Checking a proposed bound for a compass model in a field on a square with a triangular roof

Each site has a spin ½ with Pauli matrices X, Y, Z, and a string is a product of these. A bound on the lowest eigenvalue E₀ is claimed by adding the numbered lines. Is the proof sound, and is the claim true?
  (a) H = −2X₁X₂ − 2Y₁Y₄ − Z₁Z₅ − 2Z₂Z₃ − Y₂Y₅ − X₃X₄ − 2X₁ − 2X₂ − 2X₃ − 2X₄ − X₅
    (1) −2X₂ − 2Z₂Z₃ − Y₂Y₅ ≥ −3, as these anticommute
    (2) −2X₁ − 2X₁X₂ − 2Y₁Y₄ − Z₁Z₅ ≥ −√13, as these anticommute
    (3) −2X₃ ≥ −2
    (4) −2X₄ ≥ −2
    (5) −X₃X₄ ≥ −1
    (6) −X₅ ≥ −1
    Claim: E₀ ≥ −9 − √13
  (b) H = −Z₁Z₂ − X₁X₄ − 2Y₁Y₅ − X₂X₃ − 2Z₂Z₅ − Z₃Z₄ − 2X₁ − 2X₂ − X₃ − X₄ − 2X₅
    (1) −2X₁ − 2X₂ − Z₁Z₂ ≥ −3, as these anticommute
    (2) −X₃ ≥ −1
    (3) −X₂X₃ ≥ −1
    (4) −X₄ ≥ −1
    (5) −X₁X₄ − Z₃Z₄ ≥ −√2, as these anticommute
    (6) −2X₅ − 2Z₂Z₅ − 2Y₁Y₅ ≥ −2√3, as these anticommute
    Claim: E₀ ≥ −6 − √2 − 2√3
  (c) H = 4Z₁Z₂ + Y₁Y₄ + 2X₁X₅ + X₂X₃ + 2Y₂Y₅ + 4Z₃Z₄ − 2Y₁ − 2Y₂ − 2Y₃ − 2Y₄ − Y₅
    (1) Y₁Y₄ − 2Y₁ − 2Y₄ ≥ −3, as the strings commute, and their product keeps the three terms from all being negative
    (2) 2Y₂Y₅ − 2Y₂ − Y₅ ≥ −3, as one term is frustrated
    (3) 4Z₁Z₂ + 2X₁X₅ ≥ −2√5, as these anticommute
    (4) X₂X₃ − 2Y₃ + 4Z₃Z₄ ≥ −√21, as these anticommute
    Claim: E₀ ≥ −6 − 2√5 − √21

Proved bounds are rounded outwards (lower ones down, upper ones up). Percentages come from the rounded numbers as printed.

(a) Line by line:
(1) (−2X₂ − 2Z₂Z₃ − Y₂Y₅)² = 9, so the minimum is −3.
(2) X₁ and X₁X₂ commute, and leave the cross term 2(−2X₁)(−2X₁X₂) = 8X₂. The square is 13 + 8X₂, so the minimum is −√21, not −√13.
(3) (−2X₃)² = 4, so the minimum is −2.
(4) (−2X₄)² = 4, so the minimum is −2.
(5) (−X₃X₄)² = 1, so the minimum is −1.
(6) (−X₅)² = 1, so the minimum is −1.
The left sides add up to H. With line (2) corrected, the argument proves only E₀ ≥ −3 − √21 − 2 − 2 − 1 − 1 = −9 − √21 ≥ −13.5826, against the claimed −9 − √13 ≈ −12.6056.

For an upper bound, take these blocks side by side (unnormalized, with Z = 1 on ↑):
  3|↑↑⟩ + 4|↑↓⟩ + 4|↓↑⟩ + 3|↓↓⟩ on sites 1 and 4, with ⟨X₁⟩ = ⟨X₄⟩ = 24/25, ⟨Z₁⟩ = 0, ⟨Y₁Y₄⟩ = 7/25
  4|↑↑↑⟩ + 5|↑↑↓⟩ + 3|↑↓↑⟩ + 4|↑↓↓⟩ + 4|↓↑↑⟩ + 3|↓↑↓⟩ + 5|↓↓↑⟩ + 4|↓↓↓⟩ on sites 2, 3 and 5, with ⟨X₂⟩ = 31/33, ⟨X₃⟩ = ⟨X₅⟩ = 32/33, ⟨Z₅⟩ = 0, ⟨Y₂Y₅⟩ = ⟨Z₂Z₃⟩ = 8/33
A term's mean is the product of its parts' means in the blocks. This gives ⟨H⟩ = −2·(24/25)·(31/33) − 2·(7/25) − 2·(8/33) − 8/33 − (32/33)·(24/25) − 2·(24/25) − 2·(31/33) − 2·(32/33) − 2·(24/25) − 32/33 ≤ −12.6496. That is below the claimed bound, so the claim is false.

Hence −13.5826 ≤ E₀ ≤ −12.6496, a gap of 7.4% of the trial energy's depth below the spectrum's mean (at 0). Numerically (uncertified) E₀ ≈ −12.7598, so the lower bound has 88% of the slack.

(b) Line by line:
(1) X₁ and X₂ commute, and leave the cross term 2(−2X₁)(−2X₂) = 8X₁X₂. The square is 9 + 8X₁X₂, so the minimum is −√17, not −3.
(2) (−X₃)² = 1, so the minimum is −1.
(3) (−X₂X₃)² = 1, so the minimum is −1.
(4) (−X₄)² = 1, so the minimum is −1.
(5) (−X₁X₄ − Z₃Z₄)² = 2, so the minimum is −√2.
(6) (−2X₅ − 2Z₂Z₅ − 2Y₁Y₅)² = 12, so the minimum is −2√3.
The left sides add up to H. With line (1) corrected, the argument proves only E₀ ≥ −√17 − 1 − 1 − 1 − √2 − 2√3 = −3 − √2 − 2√3 − √17 ≥ −12.0015, against the claimed −6 − √2 − 2√3 ≈ −10.8783.

For an upper bound, take these blocks side by side:
  6|↑↑↑⟩ + 6|↑↑↓⟩ + 3|↑↓↑⟩ + 7|↑↓↓⟩ + 7|↓↑↑⟩ + 3|↓↑↓⟩ + 6|↓↓↑⟩ + 6|↓↓↓⟩ on sites 1, 2 and 5, with ⟨X₁⟩ = ⟨X₂⟩ = 12/13, ⟨X₅⟩ = 57/65, ⟨Y₁Y₅⟩ = 24/65, ⟨Z₁Z₂⟩ = 7/65, ⟨Z₂Z₅⟩ = 4/13
  4|↑↑⟩ + 3|↑↓⟩ + 3|↓↑⟩ + 4|↓↓⟩ on sites 3 and 4, with ⟨X₃⟩ = ⟨X₄⟩ = 24/25, ⟨Z₃Z₄⟩ = 7/25
This gives ⟨H⟩ = −7/65 − (12/13)·(24/25) − 2·(24/65) − (12/13)·(24/25) − 2·(4/13) − 7/25 − 2·(12/13) − 2·(12/13) − 24/25 − 24/25 − 2·(57/65) = −10.88. That is below the claimed bound, so the claim is false.

Hence −12.0015 ≤ E₀ ≤ −10.88, a gap of 10% of the trial energy's depth below the spectrum's mean (at 0). Numerically E₀ ≈ −10.8924, so the lower bound has 99% of the slack.

(c) Line by line:
(1) (Y₁Y₄)(−Y₁) = −Y₄, so when the first two terms are negative the third is positive. The cheapest term to give up leaves −3.
(2) (Y₂Y₅)(−Y₂) = −Y₅, so when the first two terms are negative the third is positive. The cheapest term to give up leaves −3.
(3) (4Z₁Z₂ + 2X₁X₅)² = 20, so the minimum is −2√5.
(4) (X₂X₃ − 2Y₃ + 4Z₃Z₄)² = 21, so the minimum is −√21.
The left sides add up to H. So the proof is sound, and E₀ ≥ −6 − 2√5 − √21 ≥ −15.0548.

For an upper bound, take these blocks side by side:
  −2i|↑↑↑⟩ − 3|↑↑↓⟩ + |↑↓↑⟩ − 7i|↑↓↓⟩ + 7|↓↑↑⟩ − i|↓↑↓⟩ + 3i|↓↓↑⟩ + 2|↓↓↓⟩ on sites 1, 2 and 5, with ⟨Y₁⟩ = 34/63, ⟨X₂⟩ = 0, ⟨Y₂⟩ = 46/63, ⟨Y₅⟩ = −26/63, ⟨X₁X₅⟩ = −38/63, ⟨Z₁Z₂⟩ = −37/63, ⟨Y₂Y₅⟩ = −34/63
  −i|↑↑⟩ + 3|↑↓⟩ + 3|↓↑⟩ + i|↓↓⟩ on sites 3 and 4, with ⟨X₃⟩ = 0, ⟨Y₃⟩ = ⟨Y₄⟩ = 3/5, ⟨Z₃Z₄⟩ = −4/5
This gives ⟨H⟩ = 4·(−37/63) + (34/63)·(3/5) + 2·(−38/63) + 2·(−34/63) + 4·(−4/5) − 2·(34/63) − 2·(46/63) − 2·(3/5) − 2·(3/5) + 26/63 = −1264/105 ≤ −12.0380.

Hence −15.0548 ≤ E₀ ≤ −12.0380, a gap of 25% of the trial energy's depth below the spectrum's mean (at 0). Numerically E₀ ≈ −12.1343, so the lower bound has 97% of the slack.